Zero-point energy of ⁹Be²⁷Al from local energies

The ²Π state of ⁹Be²⁷Al, not rotating and with electron spin ignored, is modelled in cm⁻¹ on the whole line by

H = −11 d²/dx² + V, V = 3033y² + 770y³ + 150y⁴, y = 1 − e⁻ˣ < 1.

Here x = 2.1(r − 2.45) for a bond length r in Å, and the reduced mass 6.7557 u gives the kinetic coefficient K = 11. V was fitted to CCSD(T)/def2-TZVPP energies from 2.09 to 3.12 Å (rms error 10 cm⁻¹ about its unrounded minimum) and made to keep a single well outside that range; the rounded numbers define H.

Enclose the lowest eigenvalue E₀, and test the spectroscopic formulas for ⁹Be²⁷Al against it. All claims are about this model, not about experiment.

Bounds, including any figure marked "at least", are rounded outwards (lower ones down, upper ones up). Slacks and percentages come from the printed numbers.

Expanding, V = 3033(x² − 0.7461x³ + 0.252x⁴ + …). Perturbation theory then gives levels Y₀₀ + ωₑ(v + ½) − ωₑxₑ(v + ½)², with ωₑ = 2√(11·3033) = 365.31083, ωₑxₑ = 7.32438 and Dunham's constant Y₀₀ = −0.30016.

A Morse curve D(y − η)² has levels (2v + 1)√(KD)(1 − η) − K(v + ½)². With D = 2071 and η = −0.0163, V minus that curve is about −0.5502 − 67.51y + 962y² + 770y³ + 150y⁴, which is at least −1.71 (lowest at y = 0.034). So

E₀ ≥ √(11·2071)·1.0163 − 11/4 − 1.71 ≥ 148.9.

For A = d/dx + W(y), H = K A†A + U with U = V − KW² + K(1 − y)dW/dy, so E₀ ≥ min U. A linear W repeats the Morse comparison. A term wy² in W would cancel the 770y³ at w ≈ 2.12, and keeps U bounded below for |w| < √(150/11) = 3.69. Take

W = −0.3725 + 16.54y + 2.103y²,
U ≈ 180.414 − 0.1287y − 5.32y² + 4.76y³ + 101.4y⁴.

U has minima 180.343 at y = −0.175 and 180.342 at y = 0.152, so E₀ ≥ 180.34. That removes 99% of the Morse bound's slack. It is still 0.19 under the best upper bound below, 180.532893. In an uncertified grid solution the discarded K⟨A†A⟩ accounts for 0.00079 cm⁻¹, and the rest is the mean of U above the bound.

From above, take φ = exp(−16.24x − 16.55e⁻ˣ). Integrating by parts, 33.1⟨yⁿ⁺¹⟩ = (0.62 − n)⟨yⁿ⟩ + n⟨yⁿ⁻¹⟩, so ⟨y⟩ = 0.01873, ⟨y²⟩ = 0.0299964, ⟨y³⟩ = −0.000119 and ⟨y⁴⟩ = 0.002727. The kinetic energy is 11·16.24/2, and

E₀ ≤ ⟨H⟩ ≈ 89.3200 + 90.9792 − 0.0915 + 0.4091, at most 180.617.

The local energy Hφ/φ ≈ 180.99 − 69.18y + 20.07y² + 770y³ + 150y⁴ has variance σ² = 94.773. Also V ≥ 2120(y + 0.05)² − 17, which puts E₁ above 439.2. Temple's inequality, E₀ ≥ ⟨H⟩ − σ²/(E₁ − ⟨H⟩), then lowers ⟨H⟩ by 94.773/(439.2 − 180.617) ≈ 0.3665, to E₀ ≥ 180.250.

Now multiply φ by a polynomial F(y). Any positive ψ gives Barta's bound E₀ ≥ min Hψ/ψ, which is the factorization with W = −ψ′/ψ; a linear program chooses F for it. Temple's bound uses the F of lowest energy (Ritz's). Each slack is the distance below 180.532893, relative to the anharmonic shift |E₀ − ωₑ/2| = 2.12.

degree ≤ | Barta | slack | Temple | slack | Ritz (upper) | time
0 | −10243.3 | 492000% | 180.250 | 13% | 180.617 | 300 ms
2 | −4088.0 | 201000% | 180.29 | 11% | 180.612 | 400 ms
4 | −764.2 | 44600% | 180.5266 | 0.30% | 180.53384 | 500 ms
6 | 179.2 | 63% | 180.532883 | 0.00047% | 180.532894 | 700 ms
8 | 180.502 | 1.5% | 180.532888 | 0.00024% | 180.532893 | 1.7 s

Barta's certificate for degree ≤ 6 is F = 1 + 0.0634y + 0.058y² − 0.679y³ − 0.092y⁴ + 0.4325y⁵ + 0.2775y⁶. Its local energy dips to 179.70 at y = −3.495, 179.28 at y = −1.062, 179.24 at y = −0.159 and 179.25 at y = 0.174, while φ has an rms width of 0.17 in y. Sturm's theorem shows that neither F nor (H − 179.2)(Fφ)/φ has a root with y ≤ 1.

Barta's bound passes Temple's for φ alone at degree 8. For ⁹Be²⁷Al the best enclosure is 180.532888 ≤ E₀ ≤ 180.532893 cm⁻¹. Hence ωₑ/2 = 182.66 is too high by at least 2.1, ωₑ/2 − ωₑxₑ/4 = 180.824 is too high by at least 0.29 and ωₑ/2 − ωₑxₑ/4 + Y₀₀ = 180.52416 is too low by at least 0.0087.

Gaps and ratios use the printed bounds unless stated. Intermediate decimals and uncertified values are each rounded from full precision. The final lower bound is the table's at degree 8, and the worked certificates are lower rungs.